A conformal image of the disc, of degree 7 and with twofold symmetry

The region is the image of |z| < 1 under f = z + z³/3 + z⁵/5 + 2z⁷/21. Bound the lowest eigenvalue λ of the continuum −∇² with a hard wall.

Bounds are rounded outwards (lower ones down, upper ones up). Gaps and percentages come from the printed bounds.

Here f′ = 1 + z² + z⁴ + 2z⁶/3. As (1 − z²)f′ = 1 − z⁶/3 − 2z⁸/3 has a positive real part, f is close-to-convex and so one-to-one (Kaplan). Pulled back to the disc, with z = r exp(iθ), the problem is −∇²ψ = λ|f′|²ψ. The area is π(1 + 1/3 + 1/5 + 4/63) ≤ 1.59683π, so with j = 2.4048255…, Faber–Krahn gives λ ≥ j²/1.59683 ≥ 3.621. The trial state 1 − r² gives λ ≤ 1/(1/6 + 1/60 + 1/210 + 1/1134) ≤ 5.292. The torsion function solves −∇²w₁ = |f′|² term by term:

source | term of w₁ | ∫source×w₁/π
1 | (1 − r²)/4 | 787/5040
r⁴ | (1 − r⁶)/36 | 0.02808
r⁸ | (1 − r¹⁰)/100 | 0.01168
4r¹²/9 | (1 − r¹⁴)/441 | 0.00285
2r² × cos 2θ | (r² − r⁴)/6 × cos 2θ | 3/140
2r⁶ × cos 2θ | (r² − r⁸)/30 × cos 2θ | 0.00901
4r¹⁰/3 × cos 2θ | (r² − r¹²)/105 × cos 2θ | 0.00331
2r⁴ × cos 4θ | (r⁴ − r⁶)/10 × cos 4θ | 19/4200
4r⁸/3 × cos 4θ | (r⁴ − r¹⁰)/63 × cos 4θ | 0.00164
4r⁶/3 × cos 6θ | (r⁶ − r⁸)/21 × cos 6θ | 1/1764

The last column adds up to m₁ ≤ 0.23925. The disc with the same torsional rigidity πm₁ has a lower level (Kohler-Jobin), so λ ≥ j²/√(8m₁) ≥ 4.1801. Iterate −∇²wₙ₊₁ = |f′|²wₙ exactly, with mₙ = ∫|f′|²wₙ/π and m₀ = area/π. Then wₙ has the energy m₂ₙ₋₁/m₂ₙ, an upper bound, and the variance m₂ₙ₋₂/m₂ₙ − (m₂ₙ₋₁/m₂ₙ)². From below, Payne–Rayner's (∫ψ)² ≥ (4π/λ)∫ψ² gives λ²ⁿ⁺¹ ≥ 4/m₂ₙ, and Temple can use λ₂ ≥ 7.24, twice Faber–Krahn's bound (Krahn–Szegő).

n | m₂ₙ₋₁ | m₂ₙ | variance | Payne–Rayner | Temple | upper | Temple's gap/upper | time so far
1 | 0.2392428 | 0.04749455 | 8.247 | 4.3833 | 1.293 | 5.0373 | 74% | 3 ms
2 | 0.009754273 | 0.002018759 | 0.18 | 4.5645 | 4.757 | 4.832 | 1.6% | 20 ms
3 | 0.0004187717 | 8.693913×10⁻⁵ | 0.01844 | 4.6357 | 4.8092 | 4.8169 | 0.16% | 50 ms

The best mixtures of the first two, three and four iterates put λ in [4.776, 4.822], [4.8134, 4.8147] and [4.814609, 4.814614]. Against the last upper bound, Faber–Krahn is 25% too low, and Kohler-Jobin 13%.